Exact dimer ground states of a spin-(½, ½, 5/2) chain with one dimer and a lone spin per cell

Each cell n ∈ ℤ has spins aₙ, bₙ and cₙ of lengths ½, ½ and 5/2 (ħ = 1), in that order. With Tₙ = aₙ + bₙ,

H = D + λV, D = Σₙ 0.5 Tₙ², V = Σₙ [bₙ·Tₙ₊₁ + 2 cₙ·Tₙ + aₙ₊₁·Tₙ + bₙ₊₁·Tₙ].

Singlets on these dimers have energy 0. Bracket the range −λ₋ ≤ λ ≤ λ₊ in which no state is lower.

Bounds are rounded outwards (lower ones down, upper ones up), but values after ≈ are rounded to the nearest. Percentages come from the printed bounds.

If C is a spin, or a sum of spins, outside a dimer of total spin T, and has length at most ℓ, then −r T²/2 ≤ C·T ≤ ℓ T²/2, with r = 1 for ℓ = ½ and ℓ + 1 otherwise, the triplet being the worst case. H ≥ 0 as long as each dimer's term in D pays for its terms in λV.

For λ > 0, the terms of V, grouped by dimer, obey (bₙ₋₁ + cₙ + aₙ₊₁ + bₙ₊₁)·Tₙ + cₙ·Tₙ ≥ −(5 + 7/2) Tₙ²/2, so λ₊ ≥ 2/17.

Any state with ⟨λV⟩ < 0 wins once |λ| > ⟨D⟩/|⟨V⟩|. Trial states that gained little or nothing are left out. As a product state that repeats every two cells, couple b₁ + c₂ (spin 3) with a₂ to total spin 5/2, pointing down, so that ⟨b₁·a₂⟩ = −1/3, ⟨a₂·c₂⟩ = −5/3, ⟨bᶻ₁⟩ = −10/21, ⟨cᶻ₂⟩ = −50/21 and ⟨aᶻ₂⟩ = 5/14; likewise b₂ + c₃ with a₃, pointing up. Per cell this has ⟨D⟩ = 541/588 and ⟨V⟩ = −4127/588, so λ₊ ≤ 541/4127 ≈ 0.1311. The best state of a finite run, with singlets and unpolarized lone spins elsewhere, gives λ₊ ≤ 0.1292 on a₁…c₃ (total spin 3/2). Matrix-product states of bond dimension χ give λ₊ ≤ 0.9933/7.9718 ≤ 0.1247 (χ = 4), 0.9853/7.9484 ≤ 0.124 (χ = 8) and 0.9821/7.9340 ≤ 0.1238 (χ = 16). Sharing each term among its copies in a cluster, equally or optimally, gives these lower bounds on λ₊:

best cluster tried of each length | equal shares | optimized | short of 0.1238 by | time
a₁…b₂ | 0.071 | 0.1170 | 5.5% | 0.03 s
a₁…c₂ | 0.1181 | 0.1187 | 4.1% | 0.04 s
b₁…b₃ | 0.069 | 0.1209 | 2.3% | 0.05 s
a₁…b₃ | 0.087 | 0.1214 | 1.9% | 0.3 s
a₁…c₃ | 0.1211 | 0.1222 | 1.3% | 6 s

So 0.1222 ≤ λ₊ ≤ 0.1238. The lower bound comes from the row a₁…c₃, and the upper from the state with χ = 16, by separate certificates that are not printed.

For λ < 0, the terms of −V, grouped by dimer, obey −(bₙ₋₁ + cₙ + aₙ₊₁ + bₙ₊₁)·Tₙ − cₙ·Tₙ ≥ −(4 + 5/2) Tₙ²/2, so λ₋ ≥ 2/13.

As a product state that repeats every cell, point a₁, b₁, c₁ up. Per cell this has ⟨D⟩ = 1 and ⟨V⟩ = 13/2, so λ₋ ≤ 2/13 ≈ 0.1538. So λ₋ = 2/13 exactly.